The fourth electron miniband of an InGaAs-based superlattice with seven layers in 28.5 nm

At zero in-plane momentum, an electron's envelope u(z) has H = −(d/dz) p (d/dz) + V, with p = (38.1/m) meV nm² for a relative mass m. These model layers repeat without end:

layer | material | d (nm) | V (meV) | m
1 | In0.52Al0.48As | 2 | 520 | 0.075
2 | In0.53Ga0.47As | 6 | 0 | 0.043
3 | InP | 2.5 | 240 | 0.08
4 | In0.52Al0.48As | 1 | 520 | 0.075
5 | InP | 8 | 240 | 0.08
6 | In0.52Al0.48As | 2 | 520 | 0.075
7 | InP | 7 | 240 | 0.08

Enclose miniband 4 for all Bloch vectors, in meV.

All bounds are rounded outwards (lower ones down, upper ones up). Widths, gaps and percentages come from the printed bounds.

A free (Neumann) cut lets u jump, so it can only lower the levels. A hard (Dirichlet) one forces u = 0, and can only raise them. Neither leaves any dependence on the Bloch vector. Cutting all seven interfaces leaves boxes with levels V + p(jπ/d)², from j = 0 if free and j = 1 if hard. Here p ≈ 508.0, 886.0, 476.25, 508.0, 476.25, 508.0, 476.25 and pπ²/d² ≈ 1253, 242.9, 752.1, 5014, 73.44, 1253, 95.93. Rounded outwards, the free levels start 0, 240, 240, 240, 242 and the hard ones 243, 314, 336, 534, 624.

Cutting through the middles of layers 1, 4 and 6 leaves three wells.

between layers | lowest free levels ≥ | lowest hard levels ≤
1 and 4 | 75.3, 292.1, 485.3 | 92.4, 375.7, 730.7
4 and 6 | 267.1, 359.4 | 295.0, 459.4
6 and 1 | 278.5, 392.7 | 303.6, 492.9

Sorted, these put miniband 4 in [292.1, 375.7] and miniband 5 above 359.4, which doesn't separate them.

Each level is certified by a count. A layer's solution with end values u and w gives ⟨H − E⟩ = a(u² + w²) − 2buw, where q = √(|E − V|/p), a = pq cot qd and b = pq/sin qd (hyperbolic if E < V). Adding these forms gives an exact Schur complement, a cyclic matrix in which neighbouring interfaces couple by −b (the last by +b if u is antiperiodic). So the levels below E number Σ ⌊qd/π⌋, over layers with E > V, plus that matrix's negative pivots (Wittrick–Williams).

By Floquet theory the bottom of miniband 4 is the fourth antiperiodic level. At E = 322.1, with p and q unrounded in the later columns:

layer | E − V | q | qd | a | b
1 | −197.9 | 0.6242 | 1.248 | 373.99 | 198.33
2 | 322.1 | 0.6029 | 3.618 | 1036.28 | −1165.87
3 | 82.1 | 0.4152 | 1.038 | 116.60 | 229.56
4 | −197.9 | 0.6242 | 0.624 | 572.31 | 476.46
5 | 82.1 | 0.4152 | 3.322 | 1086.76 | −1104.60
6 | −197.9 | 0.6242 | 1.248 | 373.99 | 198.33
7 | 82.1 | 0.4152 | 2.906 | −825.11 | 848.47

From the interface before layer 1, the diagonal is −451.12, 1410.27, 1152.88, 688.91, 1659.07, 1460.75, −451.12 and the corner entry 848.47. These rounded entries have pivots −451, 1497, 245, 474, 1180, 427, 5.1, of the same signs as the exact ones, so the count is 2 + 1 = 3 and the bottom is above 322.1.

The top of miniband 4 is the fourth periodic level. At E = 329:

layer | E − V | q | qd | a | b
1 | −191 | 0.6132 | 1.226 | 370.156 | 199.969
2 | 329 | 0.6094 | 3.656 | 955.057 | −1097.107
3 | 89 | 0.4323 | 1.081 | 109.831 | 233.343
4 | −191 | 0.6132 | 0.613 | 570.126 | 477.510
5 | 89 | 0.4323 | 3.458 | 628.098 | −660.980
6 | −191 | 0.6132 | 1.226 | 370.156 | 199.969
7 | 89 | 0.4323 | 3.026 | −1773.850 | 1785.758

From the interface before layer 1, the diagonal is −1403.694, 1325.213, 1064.888, 679.957, 1198.224, 998.254, −1403.694 and the corner entry −1785.758. These rounded entries have pivots −1404, 1354, 176, 370, 582, 248, −1.4, of the same signs as the exact ones, so the count is 2 + 2 = 4 and the top is below 329.

Bisecting on the same count gives the levels for each choice of cut:

cut at | bottom ≥ | top ≤ | excess over the last row's width | time
every interface | 240 | 534 | 4205% | –
every barrier | 292.1 | 375.7 | 1124% | 0.6 s
middle of layer 1 only | 308.3 | 345.7 | 448% | 0.1 s on average
middle of layer 2 only | 293.3 | 372.9 | 1065% | –
middle of layer 3 only | 311.6 | 382.8 | 942% | –
middle of layer 4 only | 311.9 | 341.0 | 326% | –
middle of layer 5 only | 293.2 | 386.7 | 1269% | –
middle of layer 6 only | 322.15 | 329.02 | 0.59% | –
middle of layer 7 only | 293.2 | 385.9 | 1257% | –
no cut | 322.17 | 329.00 | – | 86 ms

The free cut in layer 1 loses about 14 at the bottom. Adding γu² just after it and subtracting γu² just before it changes nothing in the uncut crystal, but makes the bound 317.77 at γ = 150, 322.17 at γ = 300 and 306.43 at γ = 600 meV nm. These γ are chosen from the uncut crystal's edge state, as about half, once and twice its p(du/dz)/u ≈ 299 there.

With no cut, the bottom is also at most 322.18 and the top at least 328.99, so the width lies in [6.81, 6.83]. Miniband 3 ends in [292.22, 292.23], so the gap below lies in [29.94, 29.96]. Miniband 5 starts in [387.77, 387.78], so the gap above lies in [58.77, 58.79].